Quantum free energy of scalar vibrations on the face-centred cubic lattice with two types of bond at T = 1/10

The infinite face-centred cubic lattice has a site at each integer (r₁,r₂,r₃). Sites that differ by (1,0,0), (0,1,0), (0,0,1), (1,−1,0) or (1,0,−1) share a bond of type 1, and those that differ by (0,1,−1) share a bond of type 2. Each site has one displacement u, with mass 1. Bonds have energy ½κ(u − u′)², with κ = 2 on type 1 and 1 on type 2. With ħ and Boltzmann's constant 1, bound W, the excess of the quantum over the classical free energy per mode.

Bounds are rounded outwards (lower ones down, upper ones up), and the gaps between them come from the printed numbers.

W is the mean of g = T ln(sinh y/y), y = 5√x, over the eigenvalues x = ω² of D, the matrix of force constants. As a sum of T ln(1 + x/ν²) over Matsubara frequencies ν, g(x) has derivatives of alternating sign. The largest absolute row sum of D is 44, so x ≤ 44.

Summing the squares in a row of Dᵏ gives the diagonal of D²ᵏ.
D²: 22² + 10×2² + 2×1² = 526; D⁴: 526² + 8×76² + 2×72² + 2×28² + 2×16² + 4×12² + 16×8² + 18×4² + 2×1² = 337222.

For k = 0, 1, …, the moments mₖ = ⟨xᵏ⟩ begin 1, 22, 526, 13132, 337222, 8840212, 235529644, 6359349592. The means of (44 − x)xᵏ begin 22, 442, 10012, 240586, 5997556, 153439684.

A Gauss, Radau or Lobatto rule replaces the spectrum by a few weighted nodes with the same moments up to order K, fixing none, one or both ends of x's range as nodes. The others are the roots of a polynomial that is orthogonal under the weight which vanishes at those ends. The rule integrates a Hermite interpolant of g, whose remainder has one sign, so rules with a node at 0 give lower bounds and the others upper bounds.
K = 1: Lobatto gives (1/2) g(0) + (1/2) g(44), so W ≥ 1.448.
   Gauss gives g(22), so W ≤ 1.961.
K = 2: Radau gives (21/263) g(0) + (242/263) g(263/11), so W ≥ 1.891.
   Radau gives (242/263) g(221/11) + (21/263) g(44) ≈ 1.7123 + 0.2313, so W ≤ 1.944.
K = 3: Lobatto gives 0.05652 g(0) + 0.9140 g(5006/221) + 0.02945 g(44) ≈ 0 + 1.822 + 0.085, so W ≥ 1.907.
   Gauss, from the roots of 7x² − 260x + 2038, gives 0.2662 g((130 − √2634)/7) + 0.7338 g((130 + √2634)/7) ≈ 0.353 + 1.579, so W ≤ 1.932.
K = 4: Radau, from the roots of 1019x² − 42621x + 410779, gives 0.022180 g(0) + 0.35641 g(15.062) + 0.62141 g(26.765) ≈ 0 + 0.5612 + 1.3622, so W ≥ 1.9234.
   Radau, from the roots of 2075x² − 72299x + 508239, gives 0.20926 g(9.768) + 0.783967 g(25.0747) + 0.0067776 g(44) ≈ 0.25498 + 1.65604 + 0.01964, so W ≤ 1.9307.
K = 5: Lobatto, from the roots of 56471x² − 2242340x + 20054697, gives 0.01754 g(0) + 0.29515 g(13.605) + 0.6849 g(26.10) + 0.002449 g(44) ≈ 0 + 0.4378 + 1.4801 + 0.0071, so W ≥ 1.9250.
   Gauss, from the roots of 3037x³ − 161130x² + 2490977x − 9928998, gives 0.091975 g(6.147) + 0.43792 g(19.183) + 0.470109 g(27.7254) ≈ 0.08449 + 0.79349 + 1.05134, so W ≤ 1.9294.

Gaps are relative to the last row's midpoint, W ≈ 1.93, and some odd K are skipped.
K | W ≥ | W ≤ | gap/W
6 | 1.9273 | 1.9292 | 0.098%
7 | 1.9276 | 1.9289 | 0.067%
8 | 1.92821 | 1.92881 | 0.031%
10 | 1.92847 | 1.92870 | 0.012%
12 | 1.928562 | 1.928661 | 0.0051%
14 | 1.928598 | 1.928645 | 0.0024%
16 | 1.928613 | 1.928637 | 0.0012%
These rules and 16 exact moments took 0.1 s. The Wigner–Kirkwood series begins 55/6 − 6575/36 + 586250/81 − 526909375/1512 ≈ −341421, with growing terms. Over a range of T, K = 8 gives:
T | W ≥ | W ≤
2/5 | 1.339481 | 1.339500
1/5 | 1.68599 | 1.68621
1/10 | 1.92821 | 1.92881
1/20 | 2.08381 | 2.08476
1/40 | 2.1788 | 2.1801

The derivatives of √x and ln x alternate too, so the K = 16 rules put the zero-point energy per mode at 2.30962 ≤ ⟨ω⟩/2 ≤ 2.30977. For the classical free energy T⟨ln(ω/T)⟩ they give only the upper bound 0.3812, since the lower rule has a node at ω = 0.